²³Ne in the d5/2–s1/2–d3/2 shell model with a Gaussian force

²³Ne is modelled as two protons and five neutrons outside an inert ¹⁶O core, in the finite basis of the orbits 0d5/2, 1s1/2 and 0d3/2 at ε = 0, 0.9 and 5.1 MeV. They interact only through the force v exp(−r₁₂²/(0.8 b)²), for oscillator orbitals of length b, with v = −40, −40, 8 and 8 MeV in triplet-even, singlet-even, triplet-odd and singlet-odd states. Bound the ground-state energy E, the lowest of 6,457 levels.

Bounds are rounded outwards (lower ones down, upper ones up). Gaps come from the printed numbers, and each set of other percentages is rounded to sum to 100%, counting any unlisted rest.

Diagonal elements of the interaction V, in MeV:
d5/2–d5/2, J = 0…5: −2.22, −1.17, −0.57, −0.91, −0.28, −1.87
d5/2–s1/2, J = 2, 3: −0.59, −1.74 (T = 0) and −0.97, 0.17 (T = 1)
d5/2–d3/2, J = 1…4: −2.88, −1.48, −0.77, −1.87 (T = 0) and 0.29, −0.18, 0.12, −1.47 (T = 1)
s1/2–s1/2, J = 0, 1: −2.06, −2.06
s1/2–d3/2, J = 1, 2: −1.74, −0.97 (T = 0) and 0.17, −0.59 (T = 1)
d3/2–d3/2, J = 0…3: −1.38, −1.04, −0.32, −1.54
Between J = 0 pairs in d5/2, s1/2, d3/2, V ≈ [−2.22, −0.76, −2.05; −0.76, −2.06, −0.62; −2.05, −0.62, −1.38].

Average over all determinants of protons (d5/2)², neutrons (d5/2)⁵. Pair counts times means of the unrounded V, isospin 0 then 1, are (35/6)·(−1.448) + (91/6)·(−0.504) for d5/2–d5/2. With Σε = 0, this centroid gives E ≤ −16.09.

H is the sum over 21 pairs of V + (ε₁ + ε₂)/6, whose lowest eigenvalues, with their (J, T), are at least −3.815 (0, 1), −3.746 (1, 0), −2.375 (3, 0) and −2.109 (2, 1). So E ≥ 21·(−3.815) ≥ −80.12. By Sasaki's bound one pair state holds at most (7 − 1)/2 = 3 pairs, so filling the multiplets gives E ≥ 9·(−3.815) + 9·(−3.746) + 3·(−2.375) ≥ −75.18.

Minimizing ⟨H⟩ over two-body density matrices that obey necessary conditions gives a lower bound. Coupled to good angular momentum, the matrix has 63 entries, with ⟨T²⟩ ≥ 15/4. D, Q and G require ⟨O†O⟩ ≥ 0 for O = aa, a†a† and a†a, and T1 and T2 require ⟨O†O + OO†⟩ ≥ 0 for a†a†a† and a†a†a, in blocks labelled by the rank and isospin of O. Where a row's optimum clearly violates a block not yet imposed, one is named. The last row gives up isospin averaging, to fix exactly Z = 2 valence protons.
conditions | blocks, largest size | E ≥ | gap | violated eigenvalue | time
D | 10, 5 | −80.11 | 974% | G(1, 0): −1.8 | 40 ms
DQ | 20, 5 | −80.11 | 974% | G(1, 0): −1.8 | 70 ms
DG | 22, 8 | −29.00 | 117% | T2(3/2, 1/2): −0.18 | 90 ms
DQG | 32, 8 | −29.00 | 117% | T2(3/2, 1/2): −0.18 | 0.1 s
+T1 | 45, 22 | −28.99 | 116% | T2(3/2, 1/2): −0.17 | 0.3 s
+T2 | 60, 66 | −26.02 | 67% | – | 1 s
+sharp Z | 64, 130 | −24.13 | 35% | – | 19 s
From above, Hartree–Fock (0.2 s) gives −19.79 and diagonalization (6,457 states, 0.8 s) gives −22.05. So −24.13 ≤ E ≤ −22.05 MeV, with the lower bound from the +sharp Z row, whose own certificate isn't printed. Gaps to that upper bound are shares of 5.96 MeV, the trial state's gain below the centroid.

In the trial state, the DQG certificate's squares make up its gap of 6.95 MeV (G 71%, D 29%). Of its 12 G blocks, these matter most. Listed, from unrounded values, are the lowest eigenvalue at the DQ optimum, the MeV lost if the block is dropped, its squares' value in the trial state, and the main transitions in its leading square.
block | eigenvalue | loss | value | transitions
(1, 0) | −1.79 | 11 | 0.82 | 57% d3/2→d5/2, 14% s1/2→s1/2, 12% d3/2→d3/2
(3, 0) | −1.79 | 3.1 | 1.19 | 47% d3/2→d5/2, 15% d5/2→s1/2, 15% s1/2→d5/2
(2, 0) | −1.68 | 1.4 | 0.48 | 41% d3/2→d5/2, 41% d3/2→s1/2, 7% s1/2→d3/2
(1, 1) | −0.36 | 1.3 | 1.65 | 54% d3/2→d5/2, 16% d5/2→d5/2, 13% s1/2→s1/2
(2, 1) | −0.34 | 0.35 | 0.76 | 42% d3/2→s1/2, 18% s1/2→d5/2, 14% d3/2→d3/2

The orbits' occupations (uncertified), and the number of pairs in the fullest J = 0 isotriplet, with I the total spin:
optimum | d5/2 | s1/2 | d3/2 | pairs | ⟨I²⟩
DQ | 4.30 | 1.26 | 1.43 | 21.00 | −219.9
DQG | 4.66 | 1.60 | 0.74 | 2.02 | 0.1
+T1 | 4.64 | 1.57 | 0.79 | 2.00 | 0.1
+T2 | 5.08 | 1.35 | 0.57 | 1.88 | 0.9
Hartree–Fock | 4.75 | 1.90 | 0.35 | 0.91 | 15.8
diagonalization | 5.63 | 1.01 | 0.35 | 1.69 | 8.8

Neighbouring nuclei, with the same H, have these two lower bounds and upper bound:
nucleus | DQG | +T2, proton number fixed exactly | E ≤
²¹Ne | −19.70 | −17.64 | −15.65
²²Ne | −24.44 | −20.96 | −20.50
²³Ne | −29.00 | −24.13 | −22.05
²⁴Ne | −33.45 | −27.16 | −26.69
²⁵Ne | −37.78 | −30.03 | −28.40
Removing a neutron from ²³Ne changes E by 1.09 to 3.63 MeV. E(²²Ne) + E(²⁴Ne) − 2E(²³Ne) is between −4.02 and 1.07, which leaves its sign open.